Lehmann's bounds on two ¹Σ⁺ levels of BHeH⁶⁺ (line with spacings R and 2R, R = 1 bohr)

Two electrons move in the continuum around fixed nuclei: B, He and H lie on a line in that order, with spacings R and 2R, where R = 1. In atomic units Ĥ = h₁ + h₂ + 1/r₁₂, with h = −∇²/2 − 5/r_B − 2/r_He − 1/r_H. Energies omit the nuclear repulsion, 10/1 + 2/2 + 5/3 ≈ 12.667. The point group is C∞v, of whose rotations about the z axis only multiples of 45° are used to sort the states. In the sector ¹Σ⁺ (totally symmetric), the levels are E₀ ≤ E₁ ≤ …, with each multiplet counted once. Enclose the lowest few together.

Energy bounds are rounded outwards (lower ones and ρ down, upper ones up), and certified gaps are rounded up. The height above E₀ and its percentage come from the printed bounds.

The states of h below −1.65 are counted by the eigenvalues above 1 of its Birman–Schwinger kernel. Expanding that in 1950 Sturmians, with a bound on the rest, shows that eigenvalue number 28 is at most 0.979, so there are only 27: 9×σ + 5×π + 3×δ + φ. Gaussian orbitals |i⟩ approximate those, and 2×π + 3×σ more allow for correlation. Bounds on their residuals prove h ≥ Σ eᵢ|i⟩⟨i| − 1.65(1 − P), where P projects on all 34. These are the main ones used below, with their radius about the centre of charge, their mean inverse distance from each kind of centre (which shows where they sit) and their e:

orbital | √⟨r²⟩ | ⟨1/r_B⟩ | ⟨1/r_He⟩ | ⟨1/r_H⟩ | e
1σ | 0.701 | 4.99 | 1.02 | 0.34 | −14.863
2σ | 0.701 | 1.28 | 2.34 | 0.46 | −7.111
3σ | 1.48 | 1.33 | 0.65 | 0.29 | −4.654
4σ | 1.4 | 0.92 | 1.06 | 0.66 | −3.772
5σ | 1.8 | 0.68 | 0.94 | 0.53 | −3.274
6σ | 2.4 | 0.57 | 0.62 | 1.06 | −2.581
7σ | 2.7 | 0.64 | 0.41 | 0.24 | −2.367

Without repulsion a configuration has its bare energy, the sum of its e. A state with an electron outside P is only known to lie above −14.863 − 1.65 = −16.513, a ceiling on every bound from these orbitals. Bazley's projection restores part of the repulsion: by Cauchy–Schwarz, 1/r₁₂ is at least the operator that is (Q r₁₂ Q)⁻¹ on a set Q of configurations and 0 elsewhere, so that replacement lowers every level.

Alone in Q, a configuration is lifted by 1/⟨r₁₂⟩, which is less than its true ⟨1/r₁₂⟩, while the others stay at their bare energies. The lowest few are:

sector | configuration | bare | ⟨r₁₂⟩ | bare + 1/⟨r₁₂⟩ | ⟨1/r₁₂⟩
¹Σ⁺ | (1σ)² | −14.863 − 14.863 = −29.726 | 0.4398 | −27.45 | 3.11
¹Σ⁺ | 1σ 2σ | −14.863 − 7.111 = −21.974 | 1.004 | −20.98 | 1.30
¹Σ⁺ | 1σ 3σ | −14.863 − 4.654 = −19.517 | 1.096 | −18.60 | 1.28
¹Σ⁺ | 1σ 4σ | −14.863 − 3.772 = −18.635 | 1.622 | −18.02 | 0.921
¹Σ⁺ | 1σ 5σ | −14.863 − 3.274 = −18.137 | 1.877 | −17.60 | 0.679
¹Σ⁺ | 1σ 6σ | −14.863 − 2.581 = −17.444 | 2.625 | −17.06 | 0.566
¹Σ⁺ | 1σ 7σ | −14.863 − 2.367 = −17.230 | 2.293 | −16.79 | 0.616

That projection supplies a ρ ≤ Eₙ. Take the lowest n Ritz functions ψ of K correlated Gaussians, with upper bounds λ and residuals r = (Ĥ − λ)ψ. If their matrix of (Ĥ − x)(Ĥ − ρ) has k negative eigenvalues, then at least k levels lie between x and ρ, so Eₙ₋ₖ > x. That is Lehmann's bound. Even with half its kinetic energy, h is certified to stay above −30. So with T the electrons' kinetic energy and any s > 0, Ĥ + c ≥ (T + s)/2 for c = 60 + s/2. Dividing the product by Ĥ + c gives a weighted bound, in which (ρ + c)μ takes the place of ‖r‖² when x is near λ, for a certified μ ≥ 2⟨r|(T + s)⁻¹|r⟩. For comparison, "one by one" estimates the gap from applying that to single functions from the top down, each taking as its ρ the better of the result for the level above and Bazley's bound on it.

¹Σ⁺ has 12·13/2 (σ⊗σ) + 7·8/2 (π⊗π) + 3·4/2 (δ⊗δ) + 1·2/2 (φ⊗φ) = 113 configurations. With Q made from the lowest orbitals:

orbitals | size of Q | E₀ ≥ | E₁ ≥ | E₂ ≥
1 | 1 | −27.453 | −21.974 | −19.517
2 | 3 | −27.417 | −20.948 | −19.517
4 | 4 | −27.410 | −20.946 | −19.517
5 | 7 | −27.367 | −20.942 | −18.635
7 | 16 | −27.354 | −20.906 | −18.560
13 | 22 | −27.350 | −20.904 | −18.558
18 | 47 | −27.329 | −20.882 | −18.522
27 | 67 | −27.328 | −20.882 | −18.520
30 | 83 | −27.282 | −20.825 | −18.505
34 | 113 | −27.055 | −20.796 | −18.418

Take n = 2, ρ = −18.418, s = 20 and c = 70. In brackets is each Ritz value's gap to its weighted lower bound, with both rounded outwards:

K | λ₀ | λ₁ | seconds
8 | −26.626 (1.742) | −20.508 (6.619) | 0.4
16 | −26.730 (0.353) | −20.679 (1.804) | 0.8
32 | −26.752 (0.048) | −20.723 (0.365) | 1.8
64 | −26.7554 (0.0060) | −20.730 (0.038) | 4.4
128 | −26.75578 (0.00043) | −20.7315 (0.0032) | 13
256 | −26.755802 (0.000052) | −20.73161 (0.00045) | 51

At K = 256, the certified gaps compare with the estimates from the matrix's diagonal alone:

level | ‖r‖²/(ρ − λ) | unweighted gap | μ(ρ + c)/(ρ − λ) | weighted gap | one by one
E₀ | 3.63/8.337802 ≈ 0.44 | 0.44 | 8.29×10⁻⁶·51.582/8.337802 ≈ 5.1×10⁻⁵ | 0.000052 | 6.8×10⁻⁵
E₁ | 3.84/2.31361 ≈ 1.7 | 1.7 | 1.97×10⁻⁵·51.582/2.31361 ≈ 0.00044 | 0.00045 | 0.00044

level | leading configurations (uncertified) | best enclosure | height above E₀
E₀ | (1σ)² 98% | [−26.755854, −26.755802] | —
E₁ | 1σ 2σ 97% | [−20.73206, −20.73161] | [6.023742, 6.024244] (±0.0042%)